30 particles with the Riesz repulsion 1/r⁶ in a periodic 2D cell

30 identical classical particles lie in a periodic cell of area 30, which is a 1 : 2 rectangle. They and their images interact by v(r) = 1/r⁶. Enclose e₀, the least value of the energy per particle e.

Bounds, including those on the frustration, are rounded outwards (lower ones down, upper ones up). Gaps come from the printed bounds.

The edges are 3.873, 7.746, and the wave exp(2πik·x) with indices (n₁ n₂) has k² = q/60, where q = 4n₁² + n₂². Take Ewald's split v = s + w with s = ∫ exp(−τr²) τ² dτ/Γ(3) over τ > π, and let a hat denote the Fourier transform. Then e = b + ½ Σ s(r) + ½ Σ m ŵ(k). The first sum is over a particle's partners and images, averaged over particles, and the second over k ≠ 0, with m = |Σ exp(2πik·x)|²/900. The constant is b = [ŵ(0) − w(0)]/2 = 1.291928. Both sums are nonnegative, so e₀ ≥ 1.291.

A Bravais lattice fits if its reciprocal basis has integer indices with determinant ±30. The best found are:
basis | q | first three r (partners) | ½ Σ s | ½ Σ m ŵ | e, at most
(1 8) (4 2) | 68, 68 | 1.065 (4), 1.095 (2), 1.826 (2) | 0.58419 | 0.19884 | 2.07496
(2 7) (4 −1) | 65, 65 | 1.041 (4), 1.155 (2), 1.732 (2) | 0.6229 | 0.2063 | 2.1212
(3 5) (3 −5) | 61, 61 | 1.008 (4), 1.291 (2), 1.549 (2) | 0.750 | 0.231 | 2.273
(1 7) (4 −2) | 53, 68 | 0.94 (2), 1.065 (2), 1.396 (2) | 0.915 | 0.259 | 2.466
None of 304 numerical descents beats the first.

Following Delsarte and Yudin, move a function g(x) = Σ g_k cos(2πk·x)/30 from the first sum to the second. Both stay nonnegative if g lies below s summed over images and g_k ≥ −ŵ(k), and the bound rises by [g₀ − g(0)]/2. Linear programs find g, and Taylor bounds on boxes prove the inequality. Gaps are relative to the 0.783 between b and the upper bound. Unused waves have g_k = 0, so their ½ Σ m ŵ is dropped, which is listed for the best trial on the same scale. The relaxed (dual) optimum can give an unused wave an impossible m ≤ −0.002, and the first with k² < 5.5 is named.
q up to | waves | lower bound | gap | dropped | violated | seconds
20 | 36 | 1.431 | 82% | 25% | m(0 5) = −0.14 | 0.3
40 | 66 | 1.729 | 44% | 25% | m(2 5) = −0.59 | 0.4
65 | 104 | 1.858 | 28% | 25% | m(0 9) = −0.089 | 0.5
128 | 204 | 2.06807 | 0.88% | under 0.1% | m(3 10) = −0.031 | 0.6 (second of two passes)
200 | 318 | 2.07431 | 0.083% | under 0.1% | m(3 13) = −0.0068 | 2.2
296 | 474 | 2.07451 | 0.057% | under 0.1% | m(8 7) = −0.015 | 3.8
So 2.07451 ≤ e₀ ≤ 2.07496.

Some waves of the best certificate, with m averaged over those related by symmetry (uncertified; 0 means zero within the solvers' tolerance):
indices | number | q | k | ŵ | ŵ + g_k | m, relaxed | m, trial
(0 1) | 2 | 1 | 0.129 | 7.02 | 11.6 | 0 | 0
(0 2) | 2 | 4 | 0.258 | 5.37 | 9.22 | 0 | 0
(1 0) | 2 | 4 | 0.258 | 5.37 | 9.20 | 0 | 0
(0 7) | 2 | 49 | 0.904 | 0.233 | 0.153 | 0 | 0
(2 6) | 4 | 52 | 0.931 | 0.193 | 0.0934 | 0 | 0
(3 4) | 4 | 52 | 0.931 | 0.193 | 0.0886 | 0 | 0
(1 7) | 4 | 53 | 0.940 | 0.181 | 0.0808 | 0 | 0
(3 5) | 4 | 61 | 1.008 | 0.110 | 0 | 0.0057 | 0
(0 8) | 2 | 64 | 1.033 | 0.0913 | 0 | 0.0052 | 0
(4 0) | 2 | 64 | 1.033 | 0.0913 | 0 | 0.012 | 0
(2 7) | 4 | 65 | 1.041 | 0.0859 | 0 | 0.020 | 0
(4 1) | 4 | 65 | 1.041 | 0.0859 | 0.00053 | 0 | 0
(1 8) | 4 | 68 | 1.065 | 0.0714 | 0 | 0.48 | 0.50
(4 2) | 4 | 68 | 1.065 | 0.0714 | 0 | 0.47 | 0.50
(3 6) | 4 | 72 | 1.095 | 0.0559 | 0 | 0.49 | 0.50
(4 3) | 4 | 73 | 1.103 | 0.0526 | 0 | 0.026 | 0
(2 8) | 4 | 80 | 1.155 | 0.0344 | 0 | 0.0062 | 0
(4 4) | 4 | 80 | 1.155 | 0.0344 | 0.0017 | 0 | 0
(0 9) | 2 | 81 | 1.162 | 0.0324 | 0.0012 | 0 | 0
(1 9) | 4 | 85 | 1.190 | 0.0255 | 0 | 0.0042 | 0

The infinite triangular crystal has e = 2.07063. This cell provably frustrates it, by between 0.0038 and 0.0044 per particle.